Sharing out the kinetic energy in H₁₀⁹⁺ as an octagonal bipyramid

Nuclei 1–8 (charge 1) are at height z = 0, 1.56 from the z axis, at azimuths 0°, 45°, …, 315°; nucleus 9 (charge 1) is at (0,0,0.96); nucleus 10 (charge 1) is at (0,0,−0.96). They are held fixed. An electron in ℝ³, at distances r₁, …, r₁₀ from them, has H = −½Δ − 1/r₁ − … − 1/r₁₀ in atomic units. How well do fragments of fewer than 10 nuclei bound its ground energy E from below?

Bounds are rounded outwards (lower ones down, upper ones up). Gaps, and the percentages of them closed, come from the printed bounds.

The point group D₈h makes the sites within {1–8} and {9,10} equivalent. The distances are
site | to 1–8 | to 9,10
1 | 1.19 (×2), 2.21 (×2), 2.88 (×2), 3.12 | 1.83 (×2)
9 | 1.83 (×8) | 1.92

If H is an average of Hamiltonians with charges on fewer sites, E is at least the average of their ground energies, since H's ground state is a trial state for each of these fragments. If each fragment's weight is shared among its images under D₈h, it's enough to match the total charges 8 on {1–8} and 2 on {9,10}. Single atoms do best with charge 10 each and the weights 4/5 and 1/5, which gives E ≥ −50. For more sites, a search with linear programs picks weights, and charges in steps of 0.5. Beyond pairs it skips some sets of sites, favouring the most spread out. Pairs are certified in spheroidal coordinates, larger fragments by Birman–Schwinger.

With nearest-neighbour pairs:
−½Δ − 5/r₁ − 5/r₂ (sites 1.19 apart) ≥ −17.00, weight 3/5
−½Δ − 5/r₁ − 5/r₉ (sites 1.83 apart) ≥ −15.26, weight 2/5
The charges add up: (3/5)(10) + (2/5)(5) = 8 on {1–8}; (2/5)(5) = 2 on {9,10}. So E ≥ −(3/5)(17.00) − (2/5)(15.26) ≥ −16.31.

With all pairs:
−½Δ − 5/r₁ − 5/r₅ (sites 3.12 apart) ≥ −14.11, weight 4/5
−½Δ − 5/r₉ − 5/r₁₀ (sites 1.92 apart) ≥ −15.13, weight 1/5
The charges add up: (4/5)(10) = 8 on {1–8}; (1/5)(10) = 2 on {9,10}. So E ≥ −(4/5)(14.11) − (1/5)(15.13) ≥ −14.32.

With triples:
−½Δ − 3/r₁ − 3/r₃ − 3/r₆ (sites 2.21, 2.88, 2.88 apart) ≥ −7.03, weight 1/3
−½Δ − 3.5/r₁ − 3.5/r₃ − 3.5/r₆ ≥ −9.06, weight 8/21
−½Δ − 3.5/r₁ − 3.5/r₉ − 3.5/r₁₀ (sites 1.83, 1.83, 1.92 apart) ≥ −10.18, weight 2/7
The charges add up: (1/3)(9) + (8/21)(10.5) + (2/7)(3.5) = 8 on {1–8}; (2/7)(7) = 2 on {9,10}. So E ≥ −(1/3)(7.03) − (8/21)(9.06) − (2/7)(10.18) ≥ −8.71.

With quadruples:
−½Δ − 2.5/r₁ − 2.5/r₃ − 2.5/r₅ − 2.5/r₇ (sites 2.21, 3.12, 2.21, 2.21, 3.12, 2.21 apart) ≥ −6.49, weight 3/5
−½Δ − 2.5/r₁ − 2.5/r₅ − 2.5/r₉ − 2.5/r₁₀ (sites 3.12, 1.83, 1.83, 1.83, 1.83, 1.92 apart) ≥ −7.57, weight 2/5
The charges add up: (3/5)(10) + (2/5)(5) = 8 on {1–8}; (2/5)(5) = 2 on {9,10}. So E ≥ −(3/5)(6.49) − (2/5)(7.57) ≥ −6.93.

All 10 nuclei together, with 20 Sturmian shells each, give −6.0553 ≤ E ≤ −6.0540 in 2.5 s. Gaps are measured from −6.0540.
fragments | site sets tried | lower | gap/(−E) | previous gap closed | added time
atoms | 2 | −50 | 726% | – | –
nearest-neighbour pairs | 2 | −16.31 | 169% | 77% | 80 ms
all pairs | 6 | −14.32 | 137% | 19% | 0.2 s
triples | 6 | −8.71 | 44% | 68% | 11 s
quadruples | 8 | −6.93 | 14% | 67% | 12 s

By weight, the chosen pairs are 2.88 apart, against 2.09 over all 45 pairs. Searching again without one pair and its equivalents takes −14.32 to −14.57 for {9,10} and −14.42 for {1,5}. The pair bound lets each fragment choose its own state, with these uncertified moments:
state | ⟨−½Δ⟩ | ⟨1/r⟩ at 1–8 | ⟨1/r⟩ at 9,10
{1,5}, charges 5, 5 | 12.5 | 2.66 | –
{9,10}, charges 5, 5 | 12.4 | – | 2.75
all 10 | 0.85 | 0.652 | 0.843
On average they pay 12.5 of kinetic energy for 26.8 of attraction, where the real state pays 0.85 for 6.9.

The nuclei repel by at least 23.63, so the −16.31 from nearest-neighbour pairs, unlike the atoms' bound, puts this geometry above −0.5, the energy of hydrogen and 9 distant bare nuclei.